Bounds from closed walks for the Hubbard model on a chain with four-rings and four sites per cell at n = 1

Spin-½ electrons move on an infinite one-dimensional lattice with sites A, B, C and D in each cell. Each cell's bonds, with the far end's cell offset in brackets, are of four types:
  α: A–D
  β: B–D, C–D
  γ: A–A(1)
  δ: D–D(1)
Coordination numbers are 3 for A, 1 for B and C, and 5 for D.

  H = −Σ_bonds t T_ij + Σ_sites U d_i,

with T_ij = Σ_σ (c†_iσ c_jσ + h.c.), n_i = n_i↑ + n_i↓ and d_i = n_i↑ n_i↓. Here t = 1 and U = 8. There is n = 1 electron per site, and e is the ground-state energy per site. What do closed walks prove about e and ⟨d⟩?

Bounds are rounded outwards (lower ones down, upper ones up). Gaps come from the printed bounds, as does the percentage after “at least”, which is rounded down.

The Langer–Mattis bound. The lattice is bipartite, so averaging over particle–hole conjugation makes every ⟨n_iσ⟩ = ½. Then b_iσ = (2n_i,−σ − 1)c_iσ has {b, b†} = 1 and ⟨{c, b†}⟩ = 0, so c and b obey Pauli's principle as two orbitals would. Since d = (c†b + b†c)/4 + n_σ/2, H is quadratic in them apart from U/4 per site, and a level ε of the hopping matrix gives the block [[ε, 1], [1, 0]] for each spin. Filling the negative levels gives
  e ≥ 2 − avg √(ε² + 4),
where avg is the mean over that matrix's spectrum. The Fermi sea in a staggered magnetic field ±Δ has ⟨d_i⟩ = ¼ − m_i², m_i being its staggered shift of ⟨n_i↑⟩. With |U|m² ≥ 2Δm − Δ²/|U|,
  e ≤ 2 + Δ²/8 − avg √(ε² + Δ²).

At wave number k the levels solve ε⁴ + (4 cos k)ε³ − (1 − 2 cos 2k)ε² − (4 cos k)ε = 0. Let w count the walks of j steps to each site. Then Σw², averaged over the start, is M_2j = avg ε^2j.
  From A, by j:
    1: 1 on A(−1), D, A(1). Σw² = 3.
    2: 3 on A; 2 on D(−1), D(1); 1 on A(−2), B, C, A(2). Σw² = 21.
    3: 9 on D; 6 on A(−1), A(1); 3 on D(−2), D(2); 2 on B(−1), C(−1), B(1), C(1); 1 on A(−3), A(3). Σw² = 189.
    4: 22 on D(−1), D(1); 21 on A; 10 on A(−2), A(2); 9 on B, C; 4 on D(−3), D(3); 3 on B(−2), C(−2), B(2), C(2); 1 on A(−4), A(4). Σw² = 1841.
    5: 83 on D; 53 on A(−1), A(1); 42 on D(−2), D(2); 22 on B(−1), C(−1), B(1), C(1); 15 on A(−3), A(3); 5 on D(−4), D(4); 4 on B(−3), C(−3), B(3), C(3); 1 on A(−5), A(5). Σw² = 18537.
  From B (and likewise C), by j:
    1: 1 on D. Σw² = 1.
    2: 1 on D(−1), A, B, C, D(1). Σw² = 5.
    3: 5 on D; 2 on A(−1), A(1); 1 on D(−2), B(−1), C(−1), B(1), C(1), D(2). Σw² = 39.
    4: 10 on D(−1), D(1); 9 on A; 5 on B, C; 3 on A(−2), A(2); 1 on D(−3), B(−2), C(−2), B(2), C(2), D(3). Σw² = 355.
    5: 39 on D; 22 on A(−1), A(1); 16 on D(−2), D(2); 10 on B(−1), C(−1), B(1), C(1); 4 on A(−3), A(3); 1 on D(−4), B(−3), C(−3), B(3), C(3), D(4). Σw² = 3439.
    6: 97 on D(−1), D(1); 83 on A; 42 on A(−2), A(2); 39 on B, C; 23 on D(−3), D(3); 16 on B(−2), C(−2), B(2), C(2); 5 on A(−4), A(4); 1 on D(−5), B(−4), C(−4), B(4), C(4), D(5). Σw² = 34415.
  From D, by j:
    1: 1 on D(−1), A, B, C, D(1). Σw² = 5.
    2: 5 on D; 2 on A(−1), A(1); 1 on D(−2), B(−1), C(−1), B(1), C(1), D(2). Σw² = 39.
    3: 10 on D(−1), D(1); 9 on A; 5 on B, C; 3 on A(−2), A(2); 1 on D(−3), B(−2), C(−2), B(2), C(2), D(3). Σw² = 355.
    4: 39 on D; 22 on A(−1), A(1); 16 on D(−2), D(2); 10 on B(−1), C(−1), B(1), C(1); 4 on A(−3), A(3); 1 on D(−4), B(−3), C(−3), B(3), C(3), D(4). Σw² = 3439.
    5: 97 on D(−1), D(1); 83 on A; 42 on A(−2), A(2); 39 on B, C; 23 on D(−3), D(3); 16 on B(−2), C(−2), B(2), C(2); 5 on A(−4), A(4); 1 on D(−5), B(−4), C(−4), B(4), C(4), D(5). Σw² = 34415.
Carried on to j = 6, this gives M_2 = (3 + 2 × 1 + 5)/4 = 2.5, M_4 = (21 + 2 × 5 + 39)/4 = 17.5, M_6 = (189 + 2 × 39 + 355)/4 = 155.5, M_8 = (1841 + 2 × 355 + 3439)/4 = 1497.5, M_10 = 14957.5 and M_12 = 152606.5.

In x = ε², the square root has negative even derivatives and positive odd ones. So Gauss's quadrature overestimates its mean, and Radau's, with an extra node at x = 0, underestimates it.
  One Gauss node, at M_2: e ≥ 2 − √(2.5 + 4) ≥ −0.5496.
  One Radau node, at M_4/M_2 = 7 with weight M_2²/M_4 = 5/14, and Δ = 3.7: 2 + 1.71125 − (9/14) × 3.7 − (5/14)√(7 + 13.69) gives e ≤ −0.2918.
More nodes are zeros of the orthogonal polynomials P_(j+1) = εP_j − a_j P_(j−1), with a_j = 2.5, 4.5, 44/15, 406/165, 2549/957, ≈3.4331. Numbers marked ≈ are rounded from exact fractions, which the later steps use. Each sum is of weight × square root, and its bound is certified from unrounded values.
  Gauss, to M_6: 15x² − 149x + 110 = 0 at 0.803201 and 9.130132; 0.796228 × 2.191621 + 0.203772 × 3.623552 ≈ 2.483408, so e ≥ −0.4835.
  Radau, to M_8, Δ = 3.7: 165x² − 2045x + 4052 = 0 at 2.47610 and 9.91784; 0.45089 × 3.70000 + 0.39587 × 4.02071 + 0.15324 × 4.85879 ≈ 4.00453, so e ≤ −0.2932.
  Gauss, to M_10: 261x³ − 3930x² + 13315x − 5098 = 0 at 0.43781, 4.34017 and 10.27950; 0.66567 × 2.10661 + 0.20679 × 2.88794 + 0.12754 × 3.77882 ≈ 2.48145, so e ≥ −0.4815.
  Radau, to M_12, Δ = 3.7: 5098x³ − 94265x² + 476995x − 529384 = 0 at 1.53888, 6.38740 and 10.56430; 0.36608 × 3.70000 + 0.40898 × 3.90242 + 0.12108 × 4.48078 + 0.10386 × 4.92487 ≈ 4.00454, so e ≤ −0.2932.
Walks of 16, 24 or 32 steps give −0.4814 ≤ e ≤ −0.2932, in <0.1 s. By Radau's rule the lower formula is at most −0.4813.

Anderson's bound instead spreads one cell of H − μN over equivalent terms of an operator h on the sites A0 B0 C0 D0 A1 D1, numbered from 1, and takes its lowest level over all particle numbers. Sites are named by position, so B1 is site B of cell 1. The best weights, at μ = 4, round to
  h = −0.63 T_14 − 0.37 T_56 − 2(T_24 + T_34)/2 − T_15 − T_46 + 3.6 d_1 + 4.4 d_5 + 16(d_2 + d_3)/2 + 8.53 d_4 − 0.53 d_6 − 1.8 n_1 − 2.2 n_5 − 8(n_2 + n_3)/2 − 4.26 n_4 + 0.26 n_6.
With 0, 1, 2, … electrons the lowest levels are about 0.00, −5.71, −10.16, −13.45, −16.37, −18.134, −18.138, −18.143, −16.37, −13.46, −10.17, −5.72, 0.00. The proved minimum gives e ≥ [−18.1435 + 4 × 4]/4 ≥ −0.5359. A separate certificate, not shown, has less rounded coefficients, and its own minimum over all particle numbers gives −0.5346.
Below, U varies, and the best bounds' gap is relative to |upper bound|.
U | Langer–Mattis | cluster | upper bound | gap
2 | −0.8891 | −1.0550 | −0.7651 | 16%
4 | −0.7009 | −0.8159 | −0.5122 | 37%
8 | −0.4814 | −0.5346 | −0.2932 | 64%
16 | −0.2854 | −0.3012 | −0.1534 | 86%
32 | −0.1523 | −0.1566 | −0.0777 | 96%
The cluster is better in no row. At large U the two formulas tend to −5/|U| and −2.5/|U|.

At U = 8, a matrix-product state of bond dimension 100 improves the upper bound to −0.3476, so at least 28% of the gap between the two 32-step bounds lies on the upper side. Thus −0.4814 ≤ e ≤ −0.3476. The lower bound comes from walks of 32 steps, by a separate certificate that is not shown. Since e is concave in U with slope ⟨d⟩, the chord to U = 32 gives ⟨d⟩ ≥ (−0.1523 + 0.3476)/24 ≥ 0.008, and that to U = 4 gives ⟨d⟩ ≤ (−0.3476 + 0.7009)/4 ≤ 0.089. Uncertified, the lower formula's slope is 0.039, and the best trial state has 0.037.